The anatomy of a DQG certificate for 1,4-dioxin (C₄H₄O₂) with C1–H1 at 2.2 Å, (10e, 10o)

The model geometry is planar D2h, with these bond lengths in Å: C1–C2, C3–C4 1.32; C1–O2, C2–O1, C3–O1, C4–O2 1.39; C1–H1, C2–H2, C3–H3, C4–H4 1.08. Angles: C3–O1–C2 112°, H2–C2–O1 112°. From there C1–H1 is set to 2.2 Å, the pieces moving rigidly. H is the Coulomb Hamiltonian of 10 electrons in the 10 natural orbitals of a ¹A′ CASSCF/6-31G solution, with 17 inner orbitals (15 a′, 2 a″) kept full. This finite model is defined by its integrals in double precision, and its lower bounds say nothing about the continuum.

Orbitals (Cs labels; main atomic weights):
1 (a′): σ(C1–C2, C2–H2); C2 2s 32%, C1 2p 20%, C1 2s 18%
2 (a′): σ(C1–C2, C2–H2); C2 2p 53%, H2 1s 31%
3 (a″): π(C3–C4); C4 2p 41%, C3 2p 40%
4 (a″): mixed π; C2 2p 40%, C1 2p 39%
5 (a′): σ(C1–H1); H1 1s 49%, C1 2p 37%
6 (a′): σ*(C1–H1); H1 1s 51%, C1 2p 32%
7 (a″): π*(C–C); C1 2p 28%, C2 2p 28%, C3 2p 22%
8 (a″): π*(C–C, C–O); C3/C4 2p 51%, C1 2p 19%
9 (a′): σ*(C1–C2, C2–H2); H2 1s 42%, C2 2s 35%
10 (a′): σ*(C1–C2, C2–H2); C2 2p 39%, C1 2p 21%, C1 2s 18%

The determinant Φ with occupations |2222200000⟩ lies at −303.0856 hartree. E is H's lowest singlet eigenvalue, in millihartree (mEh) from there, and −E will be called the correlation energy. Which spin and symmetry blocks of the D, Q and G conditions carry the lower bound, and which squares hold its slack?

Energy bounds are rounded outwards (lower ones down, upper ones up). The gaps and percentages that follow come from the printed numbers, except the channels' shares in Φ and Ψ, which are rounded to add up to 100%.

⟨H⟩ is linear in the one- and two-electron density matrices (the moments), so its minimum under conditions that every state obeys is a lower bound, here certified in interval arithmetic. The minimizing moments are called the optimum. With annihilators a, occupations n = a†a and their total N, ⟨B†B⟩ ≥ 0 for any linear combination B of monomials aa (D), a†a† (Q) or a†a (G). The moments are spin-invariant, and obey the sum rules ⟨X(N − 10)⟩ = ⟨XS_z⟩ = 0 for X = 1 or a†a. So the 10 electrons form 15 singlet and 30 triplet pairs, as do the 10 holes. The singlet operators are P(p,q) = (a_p↑a_q↓ + a_q↑a_p↓)/√2, P(p,p) = a_p↑a_p↓ and C(p,q) = (a†_p↑a_q↑ + a†_p↓a_q↓)/√2, and the triplets are represented by R(p,q) = a_p↑a_q↑ and M(p,q) = a†_p↑a_q↓. Each condition thus splits into a singlet and a triplet channel, which are matrices with a row for each operator.

Full CI (9,772 ¹A′ functions) gives a state Ψ with the leading weights |2222200000⟩ 0.749, |2222020000⟩ 0.140, |2211201100⟩ 0.016, |2220202000⟩ 0.0095, |2202202000⟩ 0.0088, |2202201100⟩ 0.0083 and occupations 1.984, 1.978, 1.913, 1.908, 1.675, 0.326, 0.099, 0.080, 0.021, 0.017. Ψ proves E ≤ −199.84 and is numerically exact, so a lower bound's gap to that is its own slack. DQG gives E ≥ −215.39 in 1.4 s, a gap of 15.55 mEh, or 7.8% of the correlation energy.

The multipliers found write H − L = Σ w B†B, with L the bound and w ≥ 0 in mEh, up to the sum rules and the spin average. So in Φ the squares add up to −L = 215.39 mEh. These are the largest, with the leading terms of each normalized B (all such details are uncertified).
block | terms of B that annihilate Φ | its other terms | w | ⟨B†B⟩ in Φ | product
G singlet A′ | 0.42 C(2,10) − 0.38 C(1,10) + 0.35 C(1,9) + … | −0.22 C(2,2) + 0.20 C(5,5) − 0.16 C(1,1) + 0.15 C(3,3) − 0.09 C(7,4) + … | 1466 | 0.030 | 44.0
G singlet A′ | 0.52 C(3,8) + 0.41 C(3,7) + 0.33 C(6,6) + … | 0.33 C(5,5) − 0.15 C(3,3) − 0.13 C(6,5) + 0.11 C(7,3) + 0.09 C(8,3) + … | 473 | 0.042 | 19.9
G singlet A′ | 0.46 C(3,8) + 0.41 C(3,7) − 0.34 C(6,6) + … | −0.34 C(5,5) + 0.16 C(3,3) + 0.13 C(6,5) + 0.10 C(8,3) + 0.09 C(1,1) + … | 486 | 0.037 | 18.0
G singlet A′ | 0.51 C(2,9) + 0.38 C(1,2) + 0.35 C(9,10) + … | 0.16 C(2,2) − 0.14 C(1,1) + 0.11 C(3,3) − 0.10 C(4,4) − 0.09 C(6,5) + … | 1124 | 0.012 | 13.5
That is 44% of the sum.

In Ψ they add up to the gap, and the bound would be exact if every B annihilated Ψ. These are the largest there.
block | terms of B that annihilate Φ | its other terms | w | ⟨B†B⟩ in Ψ | product
G singlet A′ | 0.42 C(2,10) − 0.38 C(1,10) + 0.35 C(1,9) + … | −0.22 C(2,2) + 0.20 C(5,5) − 0.16 C(1,1) + 0.15 C(3,3) − 0.09 C(7,4) + … | 1466 | 0.00070 | 1.03
G singlet A″ | 0.44 C(1,4) − 0.32 C(4,9) + 0.31 C(1,7) + … | −0.03 C(9,4) + 0.02 C(7,1) + 0.02 C(7,2) − 0.02 C(8,1) − 0.01 C(8,2) + … | 494 | 0.0019 | 0.939
G singlet A″ | 0.43 C(4,10) − 0.36 C(1,4) + 0.32 C(1,7) + … | −0.04 C(6,4) + 0.03 C(7,5) − 0.03 C(8,5) − 0.02 C(6,3) + 0.02 C(7,1) + … | 338 | 0.0026 | 0.879
G triplet A′ | 0.43 M(1,9) + 0.40 M(2,10) − 0.37 M(1,10) + … | 0.06 M(7,4) − 0.05 M(8,4) − 0.04 M(9,1) − 0.04 M(10,2) − 0.03 M(6,5) + … | 682 | 0.0013 | 0.887
That is 24% of the sum.

Each channel's share of those two sums, over all its squares before rounding, and the bound without it:
channel | rows | in Φ | in Ψ | E ≥ without it | factor on the gap
D singlet | 55 | 10% | 8% | −220.1 | ×1.30
D triplet | 45 | < 1% | 7% | −216.49 | ×1.07
Q singlet | 55 | 15% | 9% | −221.6 | ×1.40
Q triplet | 45 | < 1% | 3% | −215.51 | ×1.01
G singlet | 100 | 59% | 51% | −1209 | ×64.9
G triplet | 100 | 16% | 22% | −228.4 | ×1.84

Without the G singlet, the optimum violates G, for example on orbitals 2 [σ(C1–C2, C2–H2)], 5 [σ(C1–H1)], 6 [σ*(C1–H1)] and 10 [σ*(C1–C2, C2–H2)]. Take B₁ = a†₅↑a₂↑, B₂ = a†₆↑a₁₀↑ and B₃ = a†₅↑a₁₀↑.
rounded mean of | Ψ | optimum
B₁†B₁ = n₂↑(1−n₅↑) = n₂↑ − n₂↑n₅↑ | 0.161 | 0.254
B₂†B₂ = (1−n₆↑)n₁₀↑ = n₁₀↑ − n₆↑n₁₀↑ | 0.007 | 0.100
B₃†B₃ = (1−n₅↑)n₁₀↑ = n₁₀↑ − n₅↑n₁₀↑ | 0.002 | 0.073
B₁†B₂ = a†₂↑a₅↑a†₆↑a₁₀↑ = a†₂↑a†₆↑a₁₀↑a₅↑ | −0.003 | −0.162
B₁†B₃ = (1 − n₅↑)a†₂↑a₁₀↑ | 0.000 | 0.180
B₂†B₃ = −n₁₀↑a†₅↑a₆↑ | 0.000 | 0.121
For B = B₁ + B₂ − B₃, the last column gives ⟨B†B⟩ = 0.254 + 0.100 + 0.073 − 2×0.162 − 2×0.180 − 2×0.121 = −0.499, against 0.164 in Ψ.

Without the G triplet, the optimum violates G, for example on orbitals 4 [mixed π], 5 [σ(C1–H1)], 6 [σ*(C1–H1)] and 8 [π*(C–C, C–O)]. Take B₁ = a†₆↑a₅↓, B₂ = a†₅↑a₆↓ and B₃ = a†₄↑a₈↓.
rounded mean of | Ψ | optimum
B₁†B₁ = n₅↓(1−n₆↑) = n₅↓ − n₅↓n₆↑ | 0.834 | 0.833
B₂†B₂ = (1−n₅↑)n₆↓ = n₆↓ − n₅↑n₆↓ | 0.159 | 0.159
B₃†B₃ = (1−n₄↑)n₈↓ = n₈↓ − n₄↑n₈↓ | 0.017 | 0.022
B₁†B₂ = a†₅↓a₆↑a†₅↑a₆↓ = −a†₅↑a†₅↓a₆↓a₆↑ | 0.360 | 0.360
B₁†B₃ = a†₅↓a₆↑a†₄↑a₈↓ = −a†₄↑a†₅↓a₈↓a₆↑ | 0.030 | 0.092
B₂†B₃ = a†₆↓a₅↑a†₄↑a₈↓ = −a†₄↑a†₆↓a₈↓a₅↑ | 0.018 | 0.020
For B = B₁ − 2B₂ − 2B₃, the last column gives ⟨B†B⟩ = 0.833 + 4×0.159 + 4×0.022 − 4×0.360 − 4×0.092 + 8×0.020 = −0.091, against 0.122 in Ψ.

Without the Q singlet, the optimum violates Q, for example on orbitals 4 [mixed π], 5 [σ(C1–H1)] and 6 [σ*(C1–H1)]. Take B₁ = a†₄↑a†₄↓ and B₂ = a†₅↑a†₆↓.
rounded mean of | Ψ | optimum
B₁†B₁ = (1−n₄↑)(1−n₄↓) = 1 − n₄↑ − n₄↓ + n₄↑n₄↓ | 0.026 | 0.001
B₂†B₂ = (1−n₅↑)(1−n₆↓) = 1 − n₅↑ − n₆↓ + n₅↑n₆↓ | 0.003 | −0.002
B₁†B₂ = a₄↓a₄↑a†₅↑a†₆↓ = a†₅↑a†₆↓a₄↓a₄↑ | 0.000 | −0.024
The last column's −0.002 for B₂ is already impossible, and the cross term makes it worse. For B = B₁ + B₂, ⟨B†B⟩ = 0.001 − 0.002 − 2×0.024 = −0.049, against 0.029 in Ψ.

Without the D singlet, the optimum violates D, for example on orbitals 5 [σ(C1–H1)], 6 [σ*(C1–H1)] and 8 [π*(C–C, C–O)]. Take B₁ = a₅↓a₅↑, B₂ = a₆↓a₆↑ and B₃ = a₈↓a₈↑.
rounded mean of | Ψ | optimum
B₁†B₁ = n₅↑n₅↓ | 0.831 | 0.837
B₂†B₂ = n₆↑n₆↓ | 0.156 | 0.149
B₃†B₃ = n₈↑n₈↓ | 0.017 | 0.006
B₁†B₂ = a†₅↑a†₅↓a₆↓a₆↑ | −0.360 | −0.358
B₁†B₃ = a†₅↑a†₅↓a₈↓a₈↑ | −0.002 | −0.003
B₂†B₃ = a†₆↑a†₆↓a₈↓a₈↑ | 0.001 | −0.028
For B = B₁ + 2B₂ + 2B₃, the last column gives ⟨B†B⟩ = 0.837 + 4×0.149 + 4×0.006 − 4×0.358 − 4×0.003 − 8×0.028 = −0.211, against 0.083 in Ψ.

Without the D triplet, the optimum violates D, for example on orbitals 1, 2 [σ(C1–C2, C2–H2)] and 9, 10 [σ*(C1–C2, C2–H2)]. Take B₁ = a₉↑a₁↑, B₂ = a₉↑a₂↑ and B₃ = a₁₀↑a₂↑.
rounded mean of | Ψ | optimum
B₁†B₁ = n₁↑n₉↑ | 0.0062 | 0.0053
B₂†B₂ = n₂↑n₉↑ | 0.0051 | 0.0038
B₃†B₃ = n₂↑n₁₀↑ | 0.0033 | 0.0015
B₁†B₂ = n₉↑a†₁↑a₂↑ | −0.0025 | −0.0029
B₁†B₃ = a†₁↑a†₉↑a₁₀↑a₂↑ | −0.0010 | −0.0009
B₂†B₃ = n₂↑a†₉↑a₁₀↑ | −0.0024 | −0.0026
For B = B₁ + B₂ + B₃, the last column gives ⟨B†B⟩ = 0.0053 + 0.0038 + 0.0015 − 2×0.0029 − 2×0.0009 − 2×0.0026 = −0.0022, against 0.0028 in Ψ.

Dropping a single symmetry block of G gives these lower bounds, and factors on the gap.
symmetry | rows | singlet | triplet
A′ | 52 | −1188 (×63.5) | −228.1 (×1.82)
A″ | 48 | −222.3 (×1.44) | −216.02 (×1.04)